Enclosing the natural occupation numbers of nitrosobenzene

Nitrosobenzene, C₆H₅NO, has the SMILES O=Nc1ccccc1, whose order numbers its heavy atoms. It is held planar, with these (y, z) in Å: O1 (0.37, 3.23), N2 (−0.58, 2.47), C3 (−0.24, 1.07), C4 (1.08, 0.59), C5 (1.29, −0.79), C6 (0.21, −1.67), C7 (−1.10, −1.19), C8 (−1.33, 0.19). Hydrogens lie on the outer bisectors, with C–H = 1.09 Å. Ĥ is the Coulomb Hamiltonian of 8 π electrons (48 more are frozen) in 8 orbitals: π₁² π₂² π₃² π₄² of Hartree–Fock (RHF) in cc-pVDZ, and the 4 virtual π combinations closest to the STO-3G space. Its rounded integrals define a finite-basis problem, not the continuum one. Energies are in mEh, with totals counted from E(RHF) = −359.373 Eh. The Fock levels are π₁ −597 (41% on O1), π₂ −511, π₃ −358 (28% on C5), π₄ −355 (33% on C7), π₅ 121 (33% on N2), π₆ 219 (26% each on C5 and C8), π₇ 264 (25% on C6) and π₈ 451. Percentages are uncertified weights of orbitals on atoms and, below, of vectors in excitations i → a of the RHF determinant (only the largest are listed).

ψ is the lowest of 1764 ¹A′ states (in Cs), and n₁ ≥ … ≥ n₈ are the eigenvalues of its spin-summed one-electron density matrix. Given sharp floors L under its energy and β under the next level, bound them from the energies E and occupations of trial states φ: the normalized Møller–Plesset wavefunctions through a given order. Bounds are rounded outwards. Widths are taken from the printed bounds; other table entries, intermediate steps and diagnostics use unrounded values.

As an exception, sums of occupations come from their rounded bounds. The margin (±) from Weyl's inequality is rounded up.

The second ¹A′ level (20% π₄ → π₅), rounded down, is β = 122. A verified Cholesky factorization of Ĥ − β plus a rank-one term proves that only ψ lies below it (this step needs the whole matrix, and is not timed below). A converged Temple bound gives L ≈ −108.175. By Eckart, the angle between φ and ψ has sin²θ ≤ (E − L)/(β − L). Half of any orbital's occupation is a probability, sin²α, and no measurement separates two states by more than their angle, so α moves by at most θ. By min–max this holds for each n_k.

Order 3 lies 2.7990 above L, so θ ≤ arcsin √(2.7990/230.175) ≈ 0.1105. Its n₅ = 0.0913 has α = 0.2153, so ψ's lies between 2 sin²(0.2153 − θ) and 2 sin²(0.2153 + θ), in [0.021, 0.205]. Its n₄ = 1.9141 has α = 1.3621, so ψ's lies between 2 sin²(1.3621 − θ) and 2 sin²(1.3621 + θ), in [1.803, 1.981]. Weyl's inequality with the trace distance gives only n₅ = 0.0913 ± 0.221, which does not even prove it positive. The last column divides by the uncertified true n₅ = 0.117.
φ | dimension | ms to find φ | E − L | θ ≤ | true θ (uncertified) | n₄ of φ | of ψ | n₅ of φ | of ψ | width/n₅
RHF | 1 | <0.1 | 108 | 0.756 | 0.39 | 2 | [1.060, 2] | 0 | [0, 0.940] | 8.0
order 1 | 153 | 2 | 25.9 | 0.343 | 0.21 | 1.9685 | [1.592, 2] | 0.0347 | [0, 0.418] | 3.6
order 2 | 1195 | 4 | 8.25 | 0.191 | 0.12 | 1.9353 | [1.736, 2] | 0.0694 | [0, 0.273] | 2.3
order 3 | 1747 | 6 | 2.80 | 0.111 | 0.067 | 1.9141 | [1.803, 1.981] | 0.0913 | [0.021, 0.205] | 1.6
order 4 | 1764 | 7 | 0.955 | 0.0645 | 0.038 | 1.9020 | [1.839, 1.951] | 0.1037 | [0.054, 0.169] | 0.98
order 6 | 1764 | 10 | 0.101 | 0.0210 | 0.011 | 1.8920 | [1.872, 1.911] | 0.1139 | [0.095, 0.135] | 0.34
order 8 | 1764 | 13 | 0.00865 | 0.00614 | 0.0031 | 1.8895 | [1.883, 1.896] | 0.1165 | [0.110, 0.123] | 0.11

With order 8's θ ≤ 0.00614:
occupation | φ's natural orbital | in φ | α | in ψ
n₁ | 75% π₂ | 1.9662 | 1.4405 | [1.9629, 1.9694]
n₂ | 46% π₃ | 1.9303 | 1.3829 | [1.9256, 1.9347]
n₃ | 67% π₄ | 1.9231 | 1.3734 | [1.9183, 1.9278]
n₄ | 48% π₁ | 1.8895 | 1.3335 | [1.883, 1.896]
n₅ | 98% π₅ | 0.1165 | 0.2438 | [0.110, 0.123]
n₆ | 99% π₆ | 0.0768 | 0.1972 | [0.0721, 0.0816]
n₇ | 98% π₇ | 0.0670 | 0.1841 | [0.0626, 0.0715]
n₈ | 100% π₈ | 0.0307 | 0.1242 | [0.0277, 0.0338]

The weak occupations, from n₅ on, add up to [0.272, 0.310], while 8 less the others gives [0.272, 0.311]. Between 0.02 and 1.98, a common rule for choosing active orbitals, lie n₁ to n₈, and provably no others. Lowering L by 0.1 would widen n₅ to [0.097, 0.138], by 1 to [0.062, 0.186] and by 10 to [0.002, 0.378].

Varying O1–N2 (moving its two sides rigidly), with new orbitals, order 8 gives:
O1–N2 | E − L | β − L | θ ≤ | n₄ of φ | of ψ | n₅ of φ | of ψ
1.10 Å | 0.00504 | 236 | 0.00463 | 1.9166 (π₃) | [1.9128, 1.9203] | 0.0892 (π₅) | [0.0854, 0.0931]
1.22 Å | 0.00865 | 230 | 0.00614 | 1.8895 (π₁) | [1.883, 1.896] | 0.1165 (π₅) | [0.110, 0.123]
1.30 Å | 0.0133 | 226 | 0.00769 | 1.8610 (π₁) | [1.853, 1.869] | 0.1449 (π₅) | [0.137, 0.153]
1.50 Å | 0.0451 | 211 | 0.0147 | 1.8312 (π₂) | [1.814, 1.848] | 0.1788 (π₅) | [0.162, 0.196]

So n₅ rises at each step from 1.10 Å to 1.50 Å.